Sums of squares for the gap of a 5-state chain with a matrix-product ground state

On an infinite chain with the states |0⟩, |1⟩, |2⟩, |3⟩, |4⟩, Ω has amplitudes ⋯A(s₁)A(s₂)⋯, where
A(0) = [[0,0,1], [0,0,−1], [3,1,0]]
A(1) = [[1,2,0], [−3,2,0], [0,0,−3]]
A(2) = [[0,0,2], [0,0,1], [−2,3,0]]
A(3) = [[0,0,1], [0,0,1], [2,1,0]]
A(4) = [[0,0,0], [0,0,1], [1,2,0]]
In H = Σhᵢ, each h projects 2 adjacent sites on the kernel of their density matrix in Ω. Bound the bulk gap Δ.

All bounds are rounded outwards (lower ones down, upper ones up). The percentage width comes from the printed bounds, as does the percentage after “at least”, which is rounded down.

The entries of A(s₁)A(s₂) give the 2-site states that occur in Ω:
(1,1): 3|00⟩ − 2|02⟩ + 2|03⟩ + |04⟩ − 5|11⟩ + 6|20⟩ − 4|22⟩ + 4|23⟩ + 2|24⟩ + 3|30⟩ − 2|32⟩ + 2|33⟩ + |34⟩
(1,2): |00⟩ + 3|02⟩ + |03⟩ + 2|04⟩ + 6|11⟩ + 2|20⟩ + 6|22⟩ + 2|23⟩ + 4|24⟩ + |30⟩ + 3|32⟩ + |33⟩ + 2|34⟩
(1,3): −3|01⟩ − |10⟩ + 4|12⟩ + 3|13⟩ + 2|14⟩ − 6|21⟩ − 3|31⟩
(2,1): −3|00⟩ + 2|02⟩ − 2|03⟩ − |04⟩ − 9|11⟩ + 3|20⟩ − 2|22⟩ + 2|23⟩ + |24⟩ + 3|30⟩ − 2|32⟩ + 2|33⟩ + |34⟩ + 3|40⟩ − 2|42⟩ + 2|43⟩ + |44⟩
(2,2): −|00⟩ − 3|02⟩ − |03⟩ − 2|04⟩ − 2|11⟩ + |20⟩ + 3|22⟩ + |23⟩ + 2|24⟩ + |30⟩ + 3|32⟩ + |33⟩ + 2|34⟩ + |40⟩ + 3|42⟩ + |43⟩ + 2|44⟩
(2,3): 3|01⟩ − 5|10⟩ − 4|12⟩ − |13⟩ + 2|14⟩ − 3|21⟩ − 3|31⟩ − 3|41⟩
(3,1): −9|10⟩ + 6|12⟩ − 6|13⟩ − 3|14⟩ − 11|21⟩ − |31⟩ − 5|41⟩
(3,2): 8|01⟩ − 3|10⟩ − 9|12⟩ − 3|13⟩ − 6|14⟩ + 2|21⟩ + 6|31⟩ + 6|41⟩
(3,3): 2|00⟩ + 7|02⟩ + 4|03⟩ + |04⟩ + 9|11⟩ − 5|20⟩ − |22⟩ + |23⟩ + 3|24⟩ + |30⟩ + 5|32⟩ + 3|33⟩ + |34⟩ − |40⟩ + 4|42⟩ + 3|43⟩ + 2|44⟩
They span 9 of 25 dimensions. Products of length 2 span all 3×3 matrices and 3 sites have exactly 9 zero-energy states. So on any longer stretch those differ only by their end indices, and Ω is the infinite chain's only one. The range of h, split into the parts P that it does not mix, is the orthogonal complement, spanned by these vectors:
P₁: |00⟩ − |04⟩ − |30⟩ + |34⟩ − |42⟩ + |43⟩; |03⟩ + |20⟩ − |23⟩ − |24⟩ + |32⟩ + |40⟩ + |43⟩ − |44⟩; |00⟩ + |04⟩ − |24⟩ − |30⟩ + |34⟩ + 2|40⟩ + |44⟩; |00⟩ − |20⟩ + |22⟩ + |30⟩ − 2|32⟩ + |40⟩ + |42⟩; |03⟩ − |04⟩ + |23⟩ − |24⟩ − |30⟩ + |32⟩ + |33⟩ + |40⟩ − |42⟩ − |43⟩; 2|03⟩ − |11⟩ − |20⟩ + |22⟩ + |24⟩ − |30⟩ − |32⟩; |04⟩ − |11⟩ − |20⟩ − |23⟩ + 2|24⟩ − |40⟩ − |43⟩; |00⟩ + |02⟩ + |03⟩ − |04⟩ − |11⟩ + |22⟩ − |23⟩ − |24⟩ + |33⟩ + |34⟩ − |40⟩ − |43⟩; |04⟩ − 2|24⟩ + 2|30⟩ + |32⟩ − |33⟩ + |34⟩; |03⟩ − 2|04⟩ + |11⟩ + |20⟩ − |23⟩ + |30⟩ − |32⟩ − |33⟩ + |40⟩ + |43⟩; 2|00⟩ + |02⟩ − |03⟩ − |04⟩ + |20⟩ − |24⟩ + |32⟩ − |33⟩ − |34⟩ + |40⟩ + |44⟩; |00⟩ + |02⟩ − |03⟩ − 2|04⟩ + |23⟩ + |24⟩ − |30⟩ − |32⟩ − |33⟩ + |42⟩ − |44⟩
P₂: 2|01⟩ + |10⟩ + 2|12⟩ − 5|13⟩ + |14⟩ + |21⟩ − 6|31⟩ + 5|41⟩; 4|01⟩ − 5|10⟩ + 5|12⟩ + 4|13⟩ − 2|14⟩ + 5|21⟩ − 3|31⟩ + |41⟩; 3|01⟩ + 2|10⟩ + |12⟩ − |13⟩ + 8|14⟩ − 3|21⟩ + 8|31⟩ − |41⟩; 2|01⟩ + 8|10⟩ − 3|12⟩ + |13⟩ − 5|14⟩ − 5|21⟩ − |31⟩ − 5|41⟩

The transfer map E(X) = ΣA(s)XA(s)ᵀ is [[1,2,2,4,6], [−3,2,−6,4,2], [−3,−6,2,4,2], [9,−6,−6,4,4], [18,1,1,15,9]] on X₁₁,X₁₂,X₂₁,X₂₂,X₃₃ and [[−3,−6,1,8], [9,−6,−2,5], [1,8,−3,−6], [−2,5,9,−6]] on X₁₃,X₂₃,X₃₁,X₃₂. From (x − 8)(x² + 15x + 198)(x² + 3x − 12)(x⁴ − 10x³ − 155x² − 1622x − 7568) = 0 its top eigenvalue is λ = 21.49, with left eigenvector L = [[1,−0.08212,0], [−0.08212,0.8006,0], [0,0,0.7106]] and right R = [[1,0.2374,0], [0.2374,0.9515,0], [0,0,2.622]]. The next in modulus is 14.07e^(±0.68πi), so the correlation length is 2.36.

One site has density matrix [[0.172,0,0.030,0.082,0.030], [0,0.396,0,0,0], [0.030,0,0.242,0.085,0.054], [0.082,0,0.085,0.110,0.071], [0.030,0,0.054,0.071,0.080]]. A single mode Σₓe^(ikx)(Oₓ − ⟨O⟩)Ω is orthogonal to Ω, so Δ is at most its energy f/S, where f and S are the Fourier sums over all x of ⟨O₀†HOₓ⟩ and of the connected Cₓ = ⟨O₀†Oₓ⟩. Cₓ and S come from unrounded values. The 9 best distinct bounds from the |s⟩⟨t|, with k the best multiple of π/2 or π/3 for each O:
O | ⟨O⟩ | C₀, C₁, C₂ | f | k | S | Δ ≤
|0⟩⟨1| | 0 | 0.396, −0.0330, −0.0313 | 0.4567 + 0.01091 cos k | 2π/3 | 0.5875 | 0.769
|1⟩⟨0| | 0 | 0.172, −0.0330, −0.0313 | 0.124 − 0.00789 cos k | 2π/3 | 0.363 | 0.353
|1⟩⟨2| | 0 | 0.242, −0.0487, −0.0201 | 0.1866 − 0.007933 cos k | 2π/3 | 0.4150 | 0.460
|1⟩⟨3| | 0 | 0.110, −0.0178, −0.00163 | 0.07970 + 0.008451 cos k | 2π/3 | 0.1643 | 0.460
|1⟩⟨4| | 0 | 0.0803, −0.0139, 0.000952 | 0.0621 + 0.00127 cos k | 2π/3 | 0.110 | 0.559
|2⟩⟨0| | 0.0299 | 0.171, −0.0414, −0.00464 | 0.104 − 0.0374 cos k | 2π/3 | 0.219 | 0.561
|2⟩⟨1| | 0 | 0.396, −0.0487, −0.0201 | 0.2670 + 0.02511 cos k | 2π/3 | 0.5693 | 0.447
|2⟩⟨3| | 0.0851 | 0.103, −0.00192, 0.000925 | 0.07547 − 0.008251 cos k | 0 | 0.1037 | 0.649
|2⟩⟨4| | 0.0537 | 0.0774, 0.0120, −0.00125 | 0.05664 − 0.0004147 cos k | 0 | 0.1038 | 0.542
Optimizing a plane wave of one tensor B that replaces the A's on 1, 2, 3 sites (36, 180, 900 parameters, 8 s) gives Δ ≤ 0.0377, 0.0350, 0.0346 at k = 11π/16.

Lower bounds. Let εₘ be the least nonzero level of m consecutive terms with open ends. Terms more than 1 apart commute, so their products are ≥ 0, and ‖h‖ ≤ 1. Squaring the block and adding its translates, as Knabe did, then gives Δ ≥ (mεₘ − 1)/(m − 1), which no length below makes positive. More flexibly, a semidefinite program makes Σᵢⱼhᵢhⱼ/(m − |i − j|) − γΣhᵢ/m + Y⊗1 − 1⊗Y ≥ 0 on the block, where Y acts on the excited states of m − 1 terms, within each class of strings that they connect. Over all translates Y cancels and only distant products are missing, so H² ≥ γH and Δ ≥ γ.
m | largest matrix | εₘ ≥ | unknowns in Y | γ | seconds
2 | 76 | 0.0700 | 88 | fails (≈ −0.50) | 0.08
3 | 353 | 0.0643 | 3618 | 0.0106 | 17

What mattered at m = 3. Each version of that inequality is limited by a worst block state (uncertified), whose products at distance 0, 1, … add up to about the best γ, in units of its energy. With Y = 0 it has 17, 51, 32% of its energy on successive terms, whereas Y forces equal shares.
version | % of its energy in the leading parts of h | products by distance | γ
Y = 0 | P₁: 66, P₂: 34 | 1.000, −1.407, 0.016 | none
no products beyond distance 1 | P₁: 62, P₂: 38 | 1.000, −1.192 | none
full | P₁: 64, P₂: 36 | 1.0000, −1.0215, 0.0321 | 0.0106
The best trial state puts 61, 39% of its energy in P₁, P₂.

So 0.0106 ≤ Δ ≤ 0.0346, a width of 69% of the upper bound. The level ε₃ exceeds Δ by at least 85%. A ring of 6 sites has gap 0.0359 (uncertified), but these bounds are for the infinite chain.